Closed-form bounds for a C₂₁H₁₅ radical with four hexagons in the Hubbard model

The molecule is C₂₁H₁₅, with the SMILES [CH2]C(=C)c1ccc2c(ccc3ccc4ccccc4c32)c1. Its 21 carbons, numbered in that order, have one π orbital each, and the 24 bonds are 1–2–3, 4–5–…–20, 2–4, 4–21, 7–20, 8–21, 11–20 and 14–19. The Hamiltonian is H = −t Σ hᵢⱼ + U Σ nᵢ↑nᵢ↓, where hᵢⱼ = Σσ (c†ᵢσ cⱼσ + h.c.) hops along a bond. Here t = 1 and U = 6, so energies are in units of t.

We bracket E₀, the lowest energy of this finite lattice model with 21 π electrons, from the bond graph and its spectrum. Working figures are rounded, while bounds come from interval arithmetic.

Bounds are rounded outwards (lower ones down, upper ones up), and working figures to the nearest. Gaps and percentages come from the printed bounds, and a percentage after “at least” is rounded down.

The graph is bipartite, with the 11 atoms 1, 3, 4, 6, 8, 10, 12, 14, 16, 18 and 20 on one sublattice and 10 on the other, so by Lieb's theorem the ground state has spin 1/2. Its adjacency matrix A has one zero eigenvalue, and the others are ±x, where y = x² solves y¹⁰ − 24y⁹ + 241y⁸ − … + 128 = 0. So x = 2.5177, 2.2131, 1.9195, 1.6255, 1.4142, 1.3104, 1.0903, 0.8926, 0.6587 and 0.5477. Dropping the repulsion gives E₀ ≥ −2Σx ≥ −28.380.

Langer and Mattis's bound splits H − 31.5 by spin, into two copies of Tσ + 1.5Σsᵢ(nᵢσ − ½), where Tσ is one spin's hopping and sᵢ = 2nᵢ,−σ − 1 = ±1 is conserved. With s the diagonal matrix of those signs, each is at least −½tr√(A² + 2.25 − 1.5(As + sA)). Changing sign on one sublattice reverses only the last term, so by concavity it can be dropped:
E₀ ≥ 31.5 − tr√(A² + 2.25) ≈ 31.5 − 2(2.9307 + 2.6735 + 2.4361 + 2.2118 + 2.0615 + 1.9918 + 1.8544 + 1.7455 + 1.6383 + 1.5969) − 1.5 = −12.2810, and the certified bound is E₀ ≥ −12.282.

Counting closed walks avoids the eigenvalues. From tr A² = 48, Jensen's inequality gives E₀ ≥ 31.5 − 21√(16/7 + 2.25) ≥ −13.225. The graph has 24 bonds, 35 two-bond paths, 50 three-bond paths, eight three-armed stars and four 6-cycles, so tr A⁴ = 2×24 + 4×35 = 188 and tr A⁶ = 2×24 + 12×35 + 6×50 + 12×8 + 12×4 = 912. The Gauss rule with these moments of y = x² has nodes at the roots of 411y² − 2532y + 2108, 0.9924 and 5.1682, with weights 14.4959 and 6.5041. It can only overestimate √(y + 2.25), whose fourth derivative is negative, so E₀ ≥ −12.318, which recovers 96% of the 0.943 that Jensen lost.

For upper bounds, let the two spins fill the negative levels of −A with opposite staggered potentials ±Δ. At Δ = 2.6, with ω = √(x² + Δ²), each eigenvalue ±x contributes −x²/ω to the hopping energy and Δ/ω to the total staggered moment.

x | eigenvalues | ω | x²/ω | Δ/ω
2.5177 | 2 | 3.6192 | 1.7514 | 0.7184
2.2131 | 2 | 3.4144 | 1.4345 | 0.7615
1.9195 | 2 | 3.2318 | 1.1401 | 0.8045
1.6255 | 2 | 3.0663 | 0.8617 | 0.8479
1.4142 | 2 | 2.9597 | 0.6757 | 0.8785
1.3104 | 2 | 2.9116 | 0.5898 | 0.8930
1.0903 | 2 | 2.8194 | 0.4216 | 0.9222
0.8926 | 2 | 2.7490 | 0.2898 | 0.9458
0.6587 | 2 | 2.6821 | 0.1618 | 0.9694
0.5477 | 2 | 2.6571 | 0.1129 | 0.9785
0.0000 | 1 | 2.6000 | 0.0000 | 1.0000

The hopping energy is −14.8786, and the moment per atom is m = 0.87807. Each atom's double occupancy is (1 − mᵢ²)/4, and uneven moments only lower the total, so this spin-density wave's repulsion is at most 31.5(1 − m²) ≈ 7.2133, and E₀ ≤ −7.665. A self-consistent unrestricted determinant reaches −7.694, with |n↑ − n↓| = 0.95 (1, 3), 0.89 (5, 6, 9, 10, 12, 13, 15, 16, 17, 18, 21), 0.85 (20) and 0.84 (2, 4, 7, 8, 11, 14, 19) on the atoms in brackets.

A product of singlets puts the six-electron ground state on the hexagons {4, 5, 6, 7, 8, 21} and {11, 12, 13, 14, 19, 20} (at most −2.6485 each) and the two-electron one on 2–3, 9–10, 15–16 and 17–18 (3 − √13 = −0.6056 each), and leaves one electron on atom 1. The other eight bonds average to zero, so E₀ ≤ −7.719.

With the product of singlets, −12.282 ≤ E₀ ≤ −7.719, a gap of 59% of that state's binding energy from separate atoms. A matrix-product state of bond dimension 200 reaches −9.714, so at least 43% of that gap is on the upper side. The ground state is also a trial state at any other U′, with energy E₀ + (U′ − 6)D, where D = Σ⟨nᵢ↑nᵢ↓⟩. Langer and Mattis's bound is −18.975 at U′ = 2.5 and −6.602 at U′ = 13.5, so (−6.602 + 9.714)/7.5 ≤ D ≤ (−9.714 + 18.975)/3.5. The mean double occupancy D/21 therefore lies between 0.019 and 0.126.